Young-diagram inequalities for an SU(4) strip with four sites, one triangle and one pendant site per cell

For each n ∈ ℤ, the sites aₙ, bₙ, cₙ and dₙ have four states (colours), P swaps two sites, and

H = Σₙ [P(aₙ, bₙ) + P(bₙ, cₙ) + 2 [P(aₙ, cₙ) + P(bₙ, dₙ) + P(cₙ, aₙ₊₁)]].

Bound the ground-state energy per cell, e, in exact rationals.

Bounds and percentage ranges are rounded outwards (lower ends down, upper ends up), but values after ≈ are rounded to the nearest. The gap and percentages come from the printed bounds.

Averaged over n, let x = ⟨P(aₙ, bₙ) + P(bₙ, cₙ)⟩/2, y = ⟨P(aₙ, cₙ)⟩, z = ⟨P(bₙ, dₙ)⟩ and u = ⟨P(cₙ, aₙ₊₁)⟩, so that e = 2x + 2y + 2z + 2u. A block here is two groups of sites, with one coupling inside each and one between them. The sum P(A) of all swaps in a group equals Σ(column − row) over the boxes of its Young diagram, which has at most four rows and is written by row lengths. The swaps across are P(A; B) = P(A ∪ B) − P(A) − P(B), and α⊗β → γ gives the diagrams of A, B and A ∪ B. A block's lowest level, averaged over its images under the lattice's symmetries, is a linear inequality on the means, and a linear program combines these.

Single bonds give x ≥ −1, y ≥ −1, z ≥ −1 and u ≥ −1, so e ≥ −2 − 2 − 2 − 2 = −8. Such blocks of three, four, five or six gain nothing in x, y, z and u alone.

Bring in the uncoupled p = ⟨P(aₙ, dₙ) + P(cₙ, dₙ)⟩/2 and q = ⟨P(aₙ, aₙ₊₁) + P(cₙ, cₙ₊₁)⟩/2, which must cancel in the end:
- 2P(c₁, d₁; b₁) − P(c₁, d₁) is least for [11]⊗[1] → [111], at 2(−3 + 1) − (−1) = −3, tied with [2]⊗[1] → [21], so 2x + 2z − p ≥ −3.
- P(c₁, b₂, d₂, a₃; a₂, c₂) is least for [211]⊗[2] → [2211], at −5 + 2 − 1 = −4, tied with [22]⊗[11] → [2211], [22]⊗[2] → [222] and [31]⊗[11] → [3111], so x + u + p + q ≥ −2.
- 2P(a₁, a₂; c₁) − P(a₁, a₂) is least for [11]⊗[1] → [111], at 2(−3 + 1) − (−1) = −3, tied with [2]⊗[1] → [21], so 2y + 2u − q ≥ −3.
Then e = (2/3)(2x + 2z − p) + (2/3)(x + u + p + q) + (2/3)y + (2/3)(2y + 2u − q) + (2/3)z ≥ −2 − 4/3 − 2/3 − 2 − 2/3 = −20/3 ≈ −6.6667. An optimal point is x = −1/2, y = −1, z = −1, u = −5/6, p = 0, q = −2/3.

All two-group blocks of up to six among seven consecutive sites (ordered a₁, b₁, c₁, d₁, a₂, …), with 17 unknowns, give e ≥ −444/67 ≈ −6.6269 from 9 inequalities, a separate certificate that is not printed. The uncoupled p and q were picked with hindsight, by trying subsets of the means in this program's certificate.

From above, take products of antisymmetrized blocks. A swap is −1 inside one, and between blocks its mean is the chance of equal colours. Periods of 1, 2 and 3 cells were searched.
- Single sites, repeated every cell: give colour 1 to a₁, d₁, colour 2 to b₁ and colour 3 to c₁. Then x = 0, y = 0, z = 0 and u = 0, so e ≤ 0.
- Pairs, repeated every two cells: antisymmetrize a₁c₁ in colours {1, 2}, b₁d₁ in colours {3, 4}, a₂c₂ in colours {3, 4} and b₂d₂ in colours {1, 2}. Then x = 0, y = −1, z = −1 and u = 0, so e ≤ −4.
- Up to four sites, repeated every cell: antisymmetrize a₁b₁c₁d₁ in a singlet. Then x = −1, y = −1, z = −1 and u = 1/4, so e ≤ −11/2 = −5.5.

Numerically, weighted clusters of 8 sites certify e ≥ −6.297 (0.7 s for the best cluster tried), and a matrix-product state of bond dimension 32 certifies e ≤ −6.111 (11 s). The gap between the rational bounds −444/67 (from all two-group blocks) and −11/2 is 1.13, about 14% of the best upper bound's depth below the infinite-temperature energy of 2. By the numerical bounds, the rational lower bound's own error is 29 to 46% of that gap.

The matrix-product state has x = −0.8513, y = −0.8474, z = −0.9847, u = −0.3725, p = −0.7578 and q = 0.1413 (uncertified). Its excess over −20/3, which includes its own error, is the sum of each inequality's slack times its multiplier:

inequality | slack | multiplier | product
2x + 2z − p ≥ −3 | 0.0858 | 2/3 | 0.0572
x + u + p + q ≥ −2 | 0.1597 | 2/3 | 0.1065
y ≥ −1 | 0.1526 | 2/3 | 0.1017
2y + 2u − q ≥ −3 | 0.4189 | 2/3 | 0.2793
z ≥ −1 | 0.0153 | 2/3 | 0.0102

These products, from the rounded means, add up to 0.5549.